A ground-state bootstrap for the pair of XX chains with Ising rungs

Each cell n ∈ ℤ has two spins ½, with Pauli matrices (Xₙ, Yₙ, Zₙ) and (X′ₙ, Y′ₙ, Z′ₙ), and

H = Σₙ [XₙXₙ₊₁ + YₙYₙ₊₁ + X′ₙX′ₙ₊₁ + Y′ₙY′ₙ₊₁ − 1.5 ZₙZ′ₙ].

Without a trial state, bound ⟨Y′ₙY′ₙ₊₁⟩ and the energy per cell, e, in every translation-invariant ground state.

Bounds are rounded outwards (lower ones down, upper ones up). Widths and percentages come from the printed bounds.

A ground state is stationary and no local operator A can lower its energy, so ⟨[H, A]⟩ = 0 and ⟨A†[H, A]⟩ ≥ 0. For example,

[H, Xₙ] = 2i(−1.5YₙZ′ₙ − Yₙ₋₁Zₙ − ZₙYₙ₊₁),
[H, Zₙ] = 2i(−Xₙ₋₁Yₙ + Yₙ₋₁Xₙ + XₙYₙ₊₁ − YₙXₙ₊₁),
[H, X′ₙ] = 2i(−1.5ZₙY′ₙ − Y′ₙ₋₁Z′ₙ − Z′ₙY′ₙ₊₁),
[H, Z′ₙ] = 2i(−X′ₙ₋₁Y′ₙ + Y′ₙ₋₁X′ₙ + X′ₙY′ₙ₊₁ − Y′ₙX′ₙ₊₁).

A semidefinite program over locally translation-invariant density matrices on four spins (ordered 1, 1′, 2, …) gives only ⟨Y′ₙY′ₙ₊₁⟩ ≤ 1. Each line adds one equation, or the real part of one inequality, rescaled and with its strings translated to the origin. It was picked for its gain and brevity, from up to 12 violated ones tried at that step. Its value at the previous optimum and the program's new bound follow. Any last steps that gained almost nothing are left out.
- A = 2X′₁ + iZ₁Y′₁: ⟨15Z₁Z′₁ − 4X₁X₂ − 4Y₁Y₂ − 4X′₁X′₂ − 16Y′₁Y′₂⟩ ≥ 12 (was −16.00), and now ⟨Y′ₙY′ₙ₊₁⟩ ≤ 0.251.

Starting afresh from e ≤ 4.273:
- A = X₁ + iY₁Z′₁: ⟨3Z₁Z′₁ − 2X₁X₂ − 2Y₁Y₂ − 2X′₁X′₂ − 2Y′₁Y′₂⟩ ≥ 3 (was −8.54), and now e ≤ −1.499.
The short conditions tried left ⟨Y′ₙY′ₙ₊₁⟩ ≥ −1 almost or wholly unchanged.

The state may be averaged over complex conjugation and over the Pauli strings that commute with H, which settles many equations. With the remaining ones that fit the window (for single strings A within it), and the inequalities of all A on k adjacent spins, the bounds are as follows. Widths are those of e, relative to the estimate |e| ≈ 2.87913 from the trial state below.

spins | k | equations | ⟨Y′ₙY′ₙ₊₁⟩ | e | width / |e| | time
4 | 2 | 0 | −1 to 0.249 | −4.273 to −1.499 | 96% | 0.1 s
5 | 2 | 2 | −1 to 0.237 | −3.570 to −1.499 | 72% | 0.2 s
6 | 3 | 8 | −0.875 to 0.047 | −3.1919 to −1.588 | 56% | 0.7 s
7 | 3 | 54 | −0.854 to 0.022 | −3.129 to −1.612 | 53% | 12 s

A matrix-product state of bond dimension 32 has ⟨Y′ₙY′ₙ₊₁⟩ = −0.5453 and proves e ≤ −2.87913. On six spins:

conditions | ⟨Y′ₙY′ₙ₊₁⟩
equations only | −0.993 to 0.993
equations, k = 1 | −0.991 to 0.435
equations, k = 2 | −0.948 to 0.169
equations, k = 3 | −0.875 to 0.047
e ≤ −2.87913 only | −0.936 to −0.165
equations, k = 3, e ≤ −2.87913 | −0.869 to −0.230

On six spins positivity alone gives e ≥ −3.1943, and commutators raise that to −3.1919, closing about 0.8% of its gap to −2.87913. Without a trial state, the best bounds are −0.854 ≤ ⟨Y′ₙY′ₙ₊₁⟩ ≤ 0.022 and −3.129 ≤ e ≤ −1.612. They come from the first table's row for seven spins. The programs' certificates are not printed.